Local energies for the Bose–Hubbard model on two triangles that share a side

The bonds ⟨ij⟩ are 1–2, 1–3, 2–3, 2–4, 3–4. N bosons have H = −Σ t(bᵢ†bⱼ + bⱼ†bᵢ) + Σ U nᵢ(nᵢ − 1)/2. Enclose the lowest eigenvalue E₀ for
  (a) N = 3; t = 1; U = 2 on sites 1, 4 and −1 elsewhere
  (b) N = 3; t = 3 on 2–3 and 2 elsewhere; U = 1 on sites 1, 4 and 8 elsewhere
  (c) N = 3; t = 2; U = −1 on sites 1, 4 and 6 elsewhere

Bounds are rounded outwards (lower ones down, upper ones up). Percentages come from the rounded numbers as printed.

(a) Use the symmetric wavefunction ψ of the N positions, labelled by the sites' occupations. A hop from a site with n bosons then carries a factor n. No off-diagonal element is positive, so by Perron–Frobenius some ground state is nonnegative and has every symmetry. Up to the site permutations (1 4) and (2 3), the amplitudes (with their weights) are ψ₁ on 3000 (2), ψ₂ on 2100 (12), ψ₃ on 2001 (6), ψ₄ on 1200 (12), ψ₅ on 1110 (12), ψ₆ on 1101 (12), ψ₇ on 0300 (2), ψ₈ on 0210 (6). The weight w counts the configurations that share an amplitude, times N!/Π nᵢ!. H is symmetric for the squared norm Σ wψ², and ⟨H⟩ = Σ wψ(Hψ)/Σ wψ². On the amplitudes, H acts as
  (Hψ)₁ = 6ψ₁ − 6ψ₂
  (Hψ)₂ = −ψ₁ + ψ₂ − ψ₃ − 2ψ₄ − 2ψ₅
  (Hψ)₃ = −2ψ₂ + 2ψ₃ − 4ψ₆
  (Hψ)₄ = −2ψ₂ − ψ₄ − 2ψ₅ − 2ψ₆ − ψ₇ − ψ₈
  (Hψ)₅ = −2ψ₂ − 2ψ₄ − 2ψ₆ − 2ψ₈
  (Hψ)₆ = −2ψ₃ − 2ψ₄ − 2ψ₅ − ψ₆
  (Hψ)₇ = −6ψ₄ − 3ψ₇ − 3ψ₈
  (Hψ)₈ = −2ψ₄ − 4ψ₅ − ψ₇ − 3ψ₈
The row sums are 0, −5, −4, −9, −8, −7, −12, −10, so E₀ ≥ −12 (Gershgorin).

For any positive ψ, the lowest level is a weighted average of the entry-by-entry ratios Hψ/ψ, as the overlap of ψ with that nonnegative ground state shows. So the least ratio is a lower bound (Barta), while ⟨H⟩ is an upper bound. ψ = (1, 2, 2, 3, 3, 2, 5, 4) gives Hψ = (−6, −13, −8, −26, −22, −18, −45, −35), with ratios of about −6, −6.5, −4, −8.67, −7.33, −9, −9, −8.75. The least gives E₀ ≥ −9, and ⟨H⟩ = (−12 − 312 − 96 − 936 − 792 − 432 − 450 − 840)/(2 + 48 + 24 + 108 + 108 + 48 + 50 + 96) = −1935/242 ≤ −7.9958.

ψ = (2, 4, 3, 8, 7, 5, 15, 11) gives Hψ = (−12, −31, −22, −66, −56, −41, −126, −92), with ratios of about −6, −7.75, −7.33, −8.25, −8, −8.2, −8.4, −8.36. The least gives E₀ ≥ −42/5 = −8.4, and ⟨H⟩ = (−48 − 1488 − 396 − 6336 − 4704 − 2460 − 3780 − 6072)/(8 + 192 + 54 + 768 + 588 + 300 + 450 + 726) ≤ −8.1931.

Hence −8.4 ≤ E₀ ≤ −8.1931, a gap of 4.0% of the trial energy's depth below the best unsymmetrized configuration (at −3). Numerically (uncertified) E₀ ≈ −8.2025, so the lower bound has 95% of the slack.

(b) Now
  (Hψ)₁ = 3ψ₁ − 12ψ₂
  (Hψ)₂ = −2ψ₁ − 2ψ₂ − 2ψ₃ − 4ψ₄ − 4ψ₅
  (Hψ)₃ = −4ψ₂ + ψ₃ − 8ψ₆
  (Hψ)₄ = −4ψ₂ + 8ψ₄ − 6ψ₅ − 4ψ₆ − 2ψ₇ − 2ψ₈
  (Hψ)₅ = −4ψ₂ − 6ψ₄ − 4ψ₆ − 4ψ₈
  (Hψ)₆ = −4ψ₃ − 4ψ₄ − 4ψ₅ − 3ψ₆
  (Hψ)₇ = −12ψ₄ + 24ψ₇ − 9ψ₈
  (Hψ)₈ = −4ψ₄ − 8ψ₅ − 3ψ₇ + 2ψ₈
The row sums are −9, −14, −11, −10, −18, −15, 3, −13, so E₀ ≥ −18.

ψ = (2, 3, 3, 3, 4, 4, 2, 3) gives Hψ = (−30, −44, −41, −38, −58, −52, −15, −44), with ratios of about −15, −14.67, −13.67, −12.67, −14.5, −13, −7.5, −14.67. The least gives E₀ ≥ −15, and ⟨H⟩ = (−120 − 1584 − 738 − 1368 − 2784 − 2496 − 60 − 792)/(8 + 108 + 54 + 108 + 192 + 192 + 8 + 54) = −4971/362 ≤ −13.7320.

ψ = (12, 16, 14, 14, 20, 18, 8, 15) gives Hψ = (−156, −220, −194, −190, −280, −246, −111, −210), with ratios of about −13, −13.75, −13.86, −13.57, −14, −13.67, −13.875, −14. The least gives E₀ ≥ −14, and ⟨H⟩ = (−3744 − 42240 − 16296 − 31920 − 67200 − 53136 − 1776 − 18900)/(288 + 3072 + 1176 + 2352 + 4800 + 3888 + 128 + 1350) ≤ −13.7921.

Hence −14 ≤ E₀ ≤ −13.7921, a gap of 1.5% of the trial energy's depth below the best unsymmetrized configuration (at 0). Numerically E₀ ≈ −13.7946, so the lower bound has 99% of the slack.

(c) Now
  (Hψ)₁ = −3ψ₁ − 12ψ₂
  (Hψ)₂ = −2ψ₁ − 3ψ₂ − 2ψ₃ − 4ψ₄ − 4ψ₅
  (Hψ)₃ = −4ψ₂ − ψ₃ − 8ψ₆
  (Hψ)₄ = −4ψ₂ + 6ψ₄ − 4ψ₅ − 4ψ₆ − 2ψ₇ − 2ψ₈
  (Hψ)₅ = −4ψ₂ − 4ψ₄ − 4ψ₆ − 4ψ₈
  (Hψ)₆ = −4ψ₃ − 4ψ₄ − 4ψ₅ − 2ψ₆
  (Hψ)₇ = −12ψ₄ + 18ψ₇ − 6ψ₈
  (Hψ)₈ = −4ψ₄ − 8ψ₅ − 2ψ₇ + 2ψ₈
The row sums are −15, −15, −13, −10, −16, −14, 0, −12, so E₀ ≥ −16.

ψ = (5, 4, 4, 3, 4, 4, 2, 3) gives Hψ = (−63, −58, −52, −40, −56, −52, −18, −42), with ratios of about −12.6, −14.5, −13, −13.33, −14, −13, −9, −14. The least gives E₀ ≥ −29/2 = −14.5, and ⟨H⟩ = (−630 − 2784 − 1248 − 1440 − 2688 − 2496 − 72 − 756)/(50 + 192 + 96 + 108 + 192 + 192 + 8 + 54) = −6057/446 ≤ −13.5807.

ψ = (19, 17, 15, 12, 17, 15, 7, 13) gives Hψ = (−261, −235, −203, −164, −228, −206, −96, −172), with ratios of about −13.74, −13.82, −13.53, −13.67, −13.41, −13.73, −13.71, −13.23. The least gives E₀ ≥ −235/17 ≥ −13.8236, and ⟨H⟩ = (−9918 − 47940 − 18270 − 23616 − 46512 − 37080 − 1344 − 13416)/(722 + 3468 + 1350 + 1728 + 3468 + 2700 + 98 + 1014) ≤ −13.6167.

Hence −13.8236 ≤ E₀ ≤ −13.6167, a gap of 1.9% of the trial energy's depth below the best unsymmetrized configuration (at −3). Numerically E₀ ≈ −13.6197, so the lower bound has 99% of the slack.